Weighted Anderson clusters for the spin-(1, ½) Heisenberg sawtooth chain

Each cell n ∈ ℤ has spins aₙ and bₙ of lengths 1 and ½ (ħ = 1), and

H = Σₙ [aₙ·bₙ + bₙ·aₙ₊₁ − 0.25 aₙ·aₙ₊₁].

Bound the ground-state energy per cell, e, by sharing each coupling among its copies in a finite cluster, equally and then optimally.

Gaps and percentage ranges come from the printed, rounded bounds, and the ranges are rounded outwards (lower ends down, upper ends up).

If the translates of K add up to H, then e is at least K's lowest level. All bounds are verified and rounded outwards. On the consecutive sites a₁, b₁, a₂, equal shares give

K = a₁·b₁ + b₁·a₂ − (1/4) a₁·a₂.

For total spin 3/2, with a₁ + b₁ of length ½ or 3/2, the matrix is [[−4/3, 5√5/12], [5√5/12, 1/3]]. The sectors of K begin at −0.75 for total spin ½ (2 multiplets), −1.75 for 3/2 (2) and 0.75 for 5/2 (1). So e ≥ −1.75.

On the consecutive sites a₁, b₁, a₂, b₂, a₃ (written a₁…a₃), equal shares give

K = (1/2) (a₁·b₁ + a₂·b₂ + b₁·a₂ + b₂·a₃) − (1/8) (a₁·a₂ + a₂·a₃).

The sectors of K begin at −1.136 for total spin 0 (4 multiplets), −1.450 for 1 (9), −1.7141 for 2 (8), −0.625 for 3 (4) and 0.75 for 4 (1). The lowest is a root of 1024λ⁴ + 1664λ³ − 432λ² − 494λ − 37. So e ≥ −1.715.

The lowest multiplet has ⟨a₁·b₁⟩ = −0.79 and ⟨a₂·b₂⟩ = −0.69; ⟨b₁·a₂⟩ = −0.69 and ⟨b₂·a₃⟩ = −0.79. To first order, moving part of a positive coupling to a copy with a higher mean raises the level. Optimizing and rounding gives

K = 0.45 a₁·b₁ + 0.55 a₂·b₂ + 0.55 b₁·a₂ + 0.45 b₂·a₃ − 0.125 a₁·a₂ − 0.125 a₂·a₃.

The sectors of K begin at −1.201 for total spin 0, −1.459 for 1, −1.709 for 2, −0.654 for 3 and 0.75 for 4. So e ≥ −1.709.

Matrix-product states of bond dimension χ give e ≤ −1.657 (χ = 2), −1.671 (χ = 4) and −1.672 (χ = 8 to 48). For 10 of the 16 clusters tried, picked by their results, the table has the lower bound with equal shares, that level's total spin, and the bound with optimized shares. A gap is the distance to −1.672 as a fraction of |e| ≈ 1.672.

cluster | spins | states | equal shares | total spin | gap | optimized | gap | time
a₁b₁a₂ | 3 | 18 | −1.75 | 3/2 | 4.7% | −1.75 | 4.7% | 0.01 s
a₁…b₂ | 4 | 36 | −1.826 | 1 | 9.2% | −1.75 | 4.7% | 0.02 s
a₁…a₃ | 5 | 108 | −1.715 | 2 | 2.6% | −1.709 | 2.2% | 0.01 s
a₁…b₃ | 6 | 216 | −1.768 | 3/2 | 5.7% | −1.709 | 2.2% | 0.06 s
a₁…a₄ | 7 | 648 | −1.701 | 5/2 | 1.7% | −1.689 | 1.0% | 0.1 s
a₁…b₄ | 8 | 1296 | −1.742 | 2 | 4.2% | −1.689 | 1.0% | 0.3 s
b₁…b₅ | 9 | 2592 | −1.771 | 3/2 | 5.9% | −1.689 | 1.0% | 0.4 s
a₁…a₅ | 9 | 3888 | −1.694 | 3 | 1.3% | −1.685 | 0.78% | 2 s
a₁…b₅ | 10 | 7776 | −1.727 | 5/2 | 3.3% | −1.684 | 0.72% | 3 s
b₁…b₆ | 11 | 15552 | −1.752 | 2 | 4.8% | −1.684 | 0.72% | 6 s

So −1.684 ≤ e ≤ −1.672. The lower bound comes from the row b₁…b₆, whose shares are listed below. Optimized, a₁…a₄ already beats the −1.694 of nine spins with equal shares. The cluster b₁…b₅, which cuts a₁·b₁, a₁·a₂ on the left and b₅·a₆, a₅·a₆ on the right, leaves an optimized gap of 0.017, which is 1.3 times the 0.013 of a₁…a₅, which cuts b₀·a₁, a₀·a₁ on the left and a₅·b₅, a₅·a₆ on the right. On b₁…b₅ optimizing gains 0.082. With the rest kept equal, reweighting aₙ·bₙ and bₙ·aₙ₊₁ alone recovers 95% of the unrounded gain; aₙ·aₙ₊₁ alone, 1% (separate gains need not add up).

On b₁…b₆, the rounded shares below, listed from left to right, prove e ≥ −1.684. At the optimum, some state of the lowest level gives all copies of a term one mean. The means are uncertified.

term | copies' means at equal shares | new shares | common mean at the optimum | trial state
aₙ·bₙ | −0.74, −0.73, −0.72, −0.71, −0.96 | 0.19, 0.26, 0.3, 0.24, 0.01 | −0.728 | −0.725
bₙ·aₙ₊₁ | −0.96, −0.71, −0.72, −0.73, −0.74 | 0.01, 0.24, 0.3, 0.26, 0.19 | −0.728 | −0.725
aₙ·aₙ₊₁ | 0.83, 0.88, 0.88, 0.83 | 0.02, −0.14, −0.15, 0.02 | 0.909 | 0.888

The classical energy is −1.25, so fluctuations deepen it by 33.7 to 34.8%. Linear spin-wave theory gives −1.6467, above [−1.684, −1.672].

With coupling J on aₙ·aₙ₊₁, the cluster a₁…a₃ has these rounded best shares. The upper bounds use χ ≤ 16.

J | equal-share bound | shares of aₙ·bₙ | bₙ·aₙ₊₁ | aₙ·aₙ₊₁ | e ≥ | e ≤
−0.125 | −1.596 | 0.45, 0.55 | 0.55, 0.45 | −0.0625, −0.0625 | −1.592 | −1.562
−0.375 | −1.834 | 0.45, 0.55 | 0.55, 0.45 | −0.1875, −0.1875 | −1.828 | −1.784
−0.5 | −1.953 | 0.42, 0.58 | 0.58, 0.42 | −0.25, −0.25 | −1.946 | −1.897
−0.75 | −2.194 | 0.4, 0.6 | 0.6, 0.4 | −0.375, −0.375 | −2.185 | −2.126